Six spin-polarized electrons in a three-dimensional parabolic dot

N = 6 spin-polarized electrons have H = Σ½(pᵢ² + rᵢ²) + ΣV(rᵢⱼ) on ℝ³, in oscillator units, with V = 4/r for each of 15 pair distances r. This is Hooke's atom with ω = 1/16 in atomic units. E is the ground-state energy.

Bounds are rounded outwards (lower ones down, upper ones up). Gaps come from the printed numbers.

Filling shells gives 1 × 1.5 + 3 × 2.5 + 2 × 3.5 = 16 for V = 0, of which 14.5 is internal. Keeping fractions x of the internal kinetic energy and y of the trap leaves 14.5√(xy).

Tangent: convexity in r² gives 1/r ≥ 3/(2 × 3.25) − r²/(2 × 3.25³). Over 15 pairs that uses 6 × 4/3.25³ = 0.69914 of the trap, so E ≥ 1.5 + 14.5√0.30086 + 90/3.25, at least 37.14.

Pairs: give them 0.5 of the kinetic energy and 0.86 of the trap, as 1p²/6 + 0.86r²/12 + 4/r each. Its levels are certified to be at least 2.2082 in odd states. So E ≥ 1.5 + 14.5√(0.5 × 0.14) + 15 × 2.2082 ≥ 38.45. Giving them everything, as Hall and Post do, yields 38.38.

Onsager: centre a countercharge 6 on the centre of mass, ρ = 0, filling a ball of radius 3.25. Its potential is at least 9(1 − ρ²/31.6875)/3.25, and its self-energy is 21.6/3.25. Spreading each electron in a ball of radius 3.25/∛6 costs at most 0.9∛6/3.25. As field energy is positive, ΣV + 0.69914 × ½Σρᵢ² ≥ 4 × (9.969 − 3.019) up to rounding, so E ≥ 1.5 + 14.5√0.30086 + 27.800, at least 37.25.

From above, average the C(6, 2) determinants of least quanta at internal frequency Ω. By relative quanta q, with 1/r in units of √(Ω/2π):
q | pairs | ⟨1/r⟩ | product
1 | 12 | 4/3 | 16.000
3 | 3 | 1 | 3.000
The sum is 19.000, so the energy is 1.5 + 7.25(Ω + 1/Ω) + 30.320√Ω, and Ω = 0.5 gives E ≤ 41.07.

Relative to the shift 41.07 − 16, the gaps are 16% for the tangent, 10% for pairs and 15% for Onsager, so 38.45 ≤ E ≤ 41.07.

For other N:
N | free | tangent point | tangent bound | radius | Onsager | Ω | upper
3 | 6.5 | 2.75 | 11.29 | 2.8 | 10.87 | 0.62 | 12.11
5 | 12.5 | 3.1 | 27.16 | 3.1 | 26.90 | 0.53 | 29.80
7 | 19.5 | 3.4 | 48.21 | 3.35 | 48.86 | 0.48 | 53.60
12 | 39 | 3.9 | 119.41 | 3.9 | 125.44 | 0.4 | 135.09